Nucleation of superconductivity in a film in a stepped magnetic field

The linearized Ginzburg–Landau operator H = −∂²/∂x² + (−i∂/∂y − A(x))² + V(x) acts in the continuum strip, with ∂ψ/∂x = 0 at x = 0 and ∂ψ/∂x = 0 at x = 2.5. The field B = A′ is 2 for 0 < x < 1 and 1 for 1 < x < 2.5, and A(0) = 0. V is 0.5 for 0 < x < 1, and otherwise 0. Enclose E, the bottom of the spectrum.

Bounds are rounded outwards (lower ones down, upper ones up), and the least values of G and the parabolas' minima are rounded down. Gaps come from the printed numbers.

Here A = 2x and x + 1 in turn. For ψ = e^(iky)f(x), the potential for f is (A − k)² + V, with lowest level E(k).

From above, take f = 8x − x² on 0 < x < 2.5.
x | ∫f² | ∫f′² | ∫Af² | ∫A²f²
0 to 1 | 263/15 | 148/3 | 389/15 | 4316/105
1 to 2.5 | 28653/160 | 63/2 | 66471/128 | 6878607/4480
The best k is ⟨A⟩ ≈ 2.773131, with energy 0.4111 + 8.0183 − 7.6903 + 0.0446 (the last from V), so E ≤ 0.784.

At k = 2.8, for any continuous F, expanding ∫(f′ + Ff)² ≥ 0 bounds E(k) by the least of G = F′ − F² + (A − 2.8)² + V.
x | F | G | least
0 to 0.25 | −4.16x | 4.18 − 11.2x − 13.3056x² | 0.548
0.25 to 0.5 | −0.71 − 1.32x | 6.5159 − 13.0744x + 2.2576x² | 0.543
0.5 to 0.75 | −1.43 + 0.12x | 6.4151 − 10.8568x + 3.9856x² | 0.514
0.75 to 1 | −1.88 + 0.72x | 5.5256 − 8.4928x + 3.4816x² | 0.514
1 to 1.25 | −2.4 + 1.24x | −1.28 + 2.352x − 0.5376x² | 0.534
1.25 to 1.5 | −2.05 + 0.96x | −0.0025 + 0.336x + 0.0784x² | 0.540
1.5 to 1.75 | −1.81 + 0.8x | 0.7639 − 0.704x + 0.36x² | 0.517
1.75 to 2 | −1.6 + 0.68x | 1.36 − 1.424x + 0.5376x² | 0.514
2 to 2.25 | −1.36 + 0.56x | 1.9504 − 2.0768x + 0.6864x² | 0.542
2.25 to 2.5 | −0.82 + 0.32x | 2.8876 − 3.0752x + 0.8976x² | 0.512
The boundary terms have the right sign, as F(0) = 0 ≥ 0 and F(2.5) = −0.02 ≤ 0, so E(2.8) ≥ 0.512, against an uncertified estimate of 0.673.

A ranges from 0 to 3.5, and beyond those k the potential only rises. In between, E(k) − k² is a minimum of functions linear in k, so it's concave and lies above its chords. Fine step potentials bound E(k) at each node:
k | E(k) ≥ | parabola below E back to the last node (rounded) | its minimum
0 | 2.414 | – | –
1.9 | 1.071 | k² − 2.6068k + 2.4140 | 0.715 at 1.30
2.5 | 0.734 | k² − 4.9617k + 6.8882 | 0.733 at 2.48
2.7 | 0.681 | k² − 5.4650k + 8.1465 | 0.681 at 2.7
2.9 | 0.678 | k² − 5.6150k + 8.5515 | 0.669 at 2.81
3.5 | 1.035 | k² − 5.8050k + 9.1025 | 0.677 at 2.90
The weakest stretch, 2.7 to 2.9, gives E ≥ 0.669.

Finite elements at k = 2.81 give E ≤ 0.672871. Adding nodes where the bound is weakest, with each E(k) bounded to five places:
nodes | weakest k | lower | gap/max abs(B) | seconds
2 | 1.95 | −1.4 | 1.0 | 0.05
4 | 2.88 | 0.649 | 0.012 | 0.08
7 | 2.79 | 0.67249 | 1.9e-4 | 0.1
9 | 2.81 | 0.672789 | 4.1e-5 | 0.1
With 9 nodes, the parabolas stay above the unrounded upper bound outside [2.79, 2.83], so any minimizing k lies there.

At k = 2.81, ⟨x⟩ ≈ 1.83, ⟨(A − k)²⟩ ≈ 0.279 and E″ ≈ 1.4, and the regions hold 0.0621 and 0.9379 of the state (uncertified). The commutator bound H ≥ B + V ≥ 1 is false here, as it omits a boundary term.